Order of two Bloch levels at Γ in a simple cubic lattice with space group P4̄3n

A particle in the infinite continuum has H = −∇² + V, with

V = −1.5 C₁ + 3 C₂
C₁ = cos 2x cos y − cos 2x cos z + cyclic
C₂ = sin 2x sin y sin z + cyclic

Lengths are in units of a/2π and energies of (2πħ/a)²/2m, for a cube of side a. Reciprocal vectors G = (h, j, l) have integer entries, and |G|² = h² + j² + l².

At Bloch vector k = (0, 0, 0), sector A is odd under (x, y, z) → (−y + π, −x + π, z + π) and (−z + π, −y + π, x + π). Sector B is odd under (z + π, y + π, x + π) and (x, −y, −z). Bound their lowest levels, E_A and E_B, and Δ = E_B − E_A. “+ cyclic” adds the two images, under x → y → z → x, of all the terms before it in its sum.

Bounds are rounded outwards (lower ones down, upper ones up). Percentages, and bounds on Δ for this V, come from the printed numbers.

Term by term V ≥ −(1.5×6 + 3×3) = −18, and subdividing the cell proves V ≥ v = −6.01.

Sector A has symmetrized waves of kinetic energy 1, 3, 3, …, of which eleven are needed.

function | kinetic energy t | mean square
f₁ = cos x + cos y + cos z | 1 | 3/2
f₂ = sin x sin y sin z | 3 | 1/8
f₃ = cos 2x cos y + cos 2x cos z + cyclic | 5 | 3/2
f₄ = cos 3x + cos 3y + cos 3z | 9 | 3/2
f₅ = cos 2x cos 2y cos z + cyclic | 9 | 3/8
f₆ = sin 2x sin 2y sin z + cyclic | 9 | 3/8
f₇ = cos 3x cos y − cos 3x cos z + cyclic | 10 | 3/2
f₈ = sin 3x sin y sin z + cyclic | 11 | 3/8
f₉ = cos 3x cos 2y + cos 3x cos 2z + cyclic | 13 | 3/2
f₁₀ = sin 3x sin 2y sin z − sin 3x sin y sin 2z + cyclic | 14 | 3/4
f₁₁ = cos 3x cos 2y cos 2z + cyclic | 17 | 3/8

C₁f₁ = (1/2) f₇
C₂f₁ = (3/2) f₂ + f₆ + (1/2) f₈
Vf₁ = 4.5 f₂ + 3 f₆ − 0.75 f₇ + 1.5 f₈
C₁f₂ = (1/4) f₁₀
C₂f₂ = (1/8) f₁ − (1/8) f₃ − (1/8) f₄ + (1/8) f₅ + (1/8) f₉ − (1/8) f₁₁
Vf₂ = 0.375 f₁ − 0.375 f₃ − 0.375 f₄ + 0.375 f₅ + 0.375 f₉ − 0.375 f₁₀ − 0.375 f₁₁

So f₁ has energy θ = 1, and squared couplings (after normalization) w₂ = 4.5²/12 = 1.6875, w₆ = 3²/4 = 2.25, w₇ = 0.75² = 0.5625 and w₈ = 1.5²/4 = 0.5625. Orthogonal to f₁ and f₂, H ≥ t + v ≥ 3 − 6.01 = −3.01. So E = −3.02 is a lower bound if the Schur complement of H − E on f₁ and f₂ is nonnegative. Each other function lowers that by at most the product of its couplings over t + v − E, which leaves 3/2 × [[a, b], [b, c]], with
a = 4.02 − 2.25/6.01 − 0.5625/7.01 − 0.5625/8.01 ≥ 3.495
c = 301/600 − 0.140625/2.01 − (45/256)/6.01 − 0.140625/10.01 − 0.0703125/11.01 − (9/256)/14.01 ≥ 0.379
b = 0.375
As a > 0 and ac ≥ b², E_A ≥ −3.02. From above, f₁ + u f₂ has energy (1 + 0.75 u + 0.25 u²)/(1 + (1/12) u²), and u = −1.7 gives E_A ≤ 0.37.

Sector B starts at t = 1, 2, 3, …, of which 23 are needed.

function | t | mean square
g₁ = sin y | 1 | 1/2
g₂ = cos x sin y − sin y cos z | 2 | 1/2
g₃ = sin x cos y sin z | 3 | 1/8
g₄ = cos x sin y cos z | 3 | 1/8
g₅ = cos 2x sin y + sin y cos 2z | 5 | 1/2
g₆ = sin 2x sin z + sin x sin 2z | 5 | 1/2
g₇ = cos x sin 2y + sin 2y cos z | 5 | 1/2
g₈ = sin 2x cos y sin z − sin x cos y sin 2z | 6 | 1/4
g₉ = cos 2x sin y cos z − cos x sin y cos 2z | 6 | 1/4
g₁₀ = cos 2x sin 2y − sin 2y cos 2z | 8 | 1/2
g₁₁ = sin 2x cos 2y sin z + sin x cos 2y sin 2z | 9 | 1/4
g₁₂ = cos 2x sin 2y cos z + cos x sin 2y cos 2z | 9 | 1/4
g₁₃ = cos 2x sin y cos 2z | 9 | 1/8
g₁₄ = sin 3y | 9 | 1/2
g₁₅ = sin 3x sin z − sin x sin 3z | 10 | 1/2
g₁₆ = cos x sin 3y − sin 3y cos z | 10 | 1/2
g₁₇ = cos 3x sin y cos z + cos x sin y cos 3z | 11 | 1/4
g₁₈ = sin x cos 3y sin z | 11 | 1/8
g₁₉ = cos x sin 3y cos z | 11 | 1/8
g₂₀ = cos 3x sin 2y + sin 2y cos 3z | 13 | 1/2
g₂₁ = cos 2x sin 3y + sin 3y cos 2z | 13 | 1/2
g₂₂ = sin 3x cos 2y sin z − sin x cos 2y sin 3z | 14 | 1/4
g₂₃ = sin 2x cos 3y sin z − sin x cos 3y sin 2z | 14 | 1/4

C₁g₁ = (1/2) g₂ − g₉ + (1/2) g₁₀ − (1/2) g₁₆
C₂g₁ = (1/2) g₃ + (1/2) g₆ − (1/2) g₁₁ − (1/2) g₁₈
Vg₁ = −0.75 g₂ + 1.5 g₃ + 1.5 g₆ + 1.5 g₉ − 0.75 g₁₀ − 1.5 g₁₁ + 0.75 g₁₆ − 1.5 g₁₈
C₁g₂ = (1/2) g₁ − 2 g₄ + (3/4) g₅ + (1/4) g₇ − (1/2) g₁₂ + g₁₃ − (1/2) g₁₄ − (1/2) g₁₇ + g₁₉ + (1/4) g₂₀ − (1/4) g₂₁
C₂g₂ = (1/4) g₈ + (1/4) g₁₅ − (1/4) g₂₂ − (1/4) g₂₃
Vg₂ = −0.75 g₁ + 3 g₄ − 1.125 g₅ − 0.375 g₇ + 0.75 g₈ + 0.75 g₁₂ − 1.5 g₁₃ + 0.75 g₁₄ + 0.75 g₁₅ + 0.75 g₁₇ − 1.5 g₁₉ − 0.375 g₂₀ + 0.375 g₂₁ − 0.75 g₂₂ − 0.75 g₂₃

Here θ = 1, and w₂ = 0.75² = 0.5625, w₃ = 1.5²/4 = 0.5625, w₆ = 1.5² = 2.25, w₉ = 1.5²/2 = 1.125, w₁₀ = 0.75² = 0.5625, w₁₁ = 1.5²/2 = 1.125, w₁₆ = 0.75² = 0.5625 and w₁₈ = 1.5²/4 = 0.5625. Keeping g₁ and g₂, with E = −3.56 below 3 − 6.01:
a = 4.56 − 0.5625/0.55 − 2.25/2.55 − 1.125/3.55 − 0.5625/5.55 − 1.125/6.55 − 0.5625/7.55 − 0.5625/8.55 ≥ 1.924
c = 5.56 − 2.25/0.55 − 1.40625/2.55 − 0.28125/3.55 − 1.40625/6.55 − 0.5625/7.55 − 0.84375/8.55 − 0.28125/10.55 − 0.5625/11.55 ≥ 0.375
b = −0.75
As a > 0 and ac ≥ b², E_B ≥ −3.56. From above, g₁ + u g₂ has energy (1 − 1.5 u + 2 u²)/(1 + u²), and u = 0.54 gives E_B ≤ 0.60.

So far −3.93 ≤ Δ ≤ 3.62, which leaves the order open. Now let P project on a sector's n functions of least kinetic energy, listed above or not. Ritz's upper bound ignores the rest. Schur's lower bound keeps the couplings to them, but lowers V to −6.01 among them. Aronszajn's lowers W = V + 6.01 ≥ 0 to WP(PWP)⁻¹PW, and also bounds the second level, which Temple's inequality needs.

sector | n | Ritz (upper) | Schur | Aronszajn | Temple | (upper − best lower)/splitting | time
A | 1 | 1.00 | −3.44 | −3.15 | no bound | 1015% | 4 ms
A | 3 | 0.37 | −1.59 | −1.25 | no bound | 396% | 4 ms
A | 7 | −0.03 | −0.32 | −0.29 | −0.87 | 64% | 3 ms
A | 16 | −0.156 | −0.174 | −0.173 | −0.256 | 4.2% | 5 ms
A | 39 | −0.16933 | −0.16950 | −0.16950 | −0.17124 | 0.042% | 7 ms
A | 87 | −0.16947216 | −0.16947254 | −0.16947253 | −0.16948018 | 9.1×10⁻⁵% | 16 ms
B | 1 | 1.00 | −4.18 | −4.03 | no bound | 1231% | 4 ms
B | 4 | 0.22 | −2.23 | −1.77 | no bound | 487% | 4 ms
B | 9 | −0.23 | −0.93 | −0.83 | −13.86 | 147% | 4 ms
B | 22 | −0.521 | −0.613 | −0.604 | −1.599 | 20% | 6 ms
B | 54 | −0.5751 | −0.5790 | −0.5789 | −0.6654 | 0.93% | 11 ms
B | 125 | −0.578157 | −0.578199 | −0.578198 | −0.579876 | 0.010% | 36 ms
B | 275 | −0.57819313 | −0.57819320 | −0.57819323 | −0.57819751 | 1.7×10⁻⁵% | 0.2 s

Hence −0.40872104 ≤ Δ ≤ −0.40872060, and B is lower. Among all the levels at this k (uncertified), E_A is band 7.

First-order perturbation theory gives Δ = 0, missing the splitting. Second order gives 1 − 1.6875/2 − 2.25/8 − 0.5625/9 − 0.5625/10 ≈ −0.244 for A, which is provably too low, by about 18% of |Δ|. For B it gives 1 − 0.5625/1 − 0.5625/2 − 2.25/4 − 1.125/5 − 0.5625/7 − 1.125/8 − 0.5625/9 − 0.5625/10 ≈ −0.971, which is provably too low, by about 96% of |Δ|.

With λV in place of V, the two unrounded second-order sums predict Δ ≈ −0.7272 λ².

λ | predicted | certified Δ
−1 | −0.727 | [−0.409, −0.408]
0.25 | −0.0455 | [−0.0433, −0.0432]
0.5 | −0.182 | [−0.152, −0.151]
1 | −0.727 | [−0.409, −0.408]
2 | −2.91 | [−0.800, −0.799]
4 | −11.6 | [−1.41, −1.40]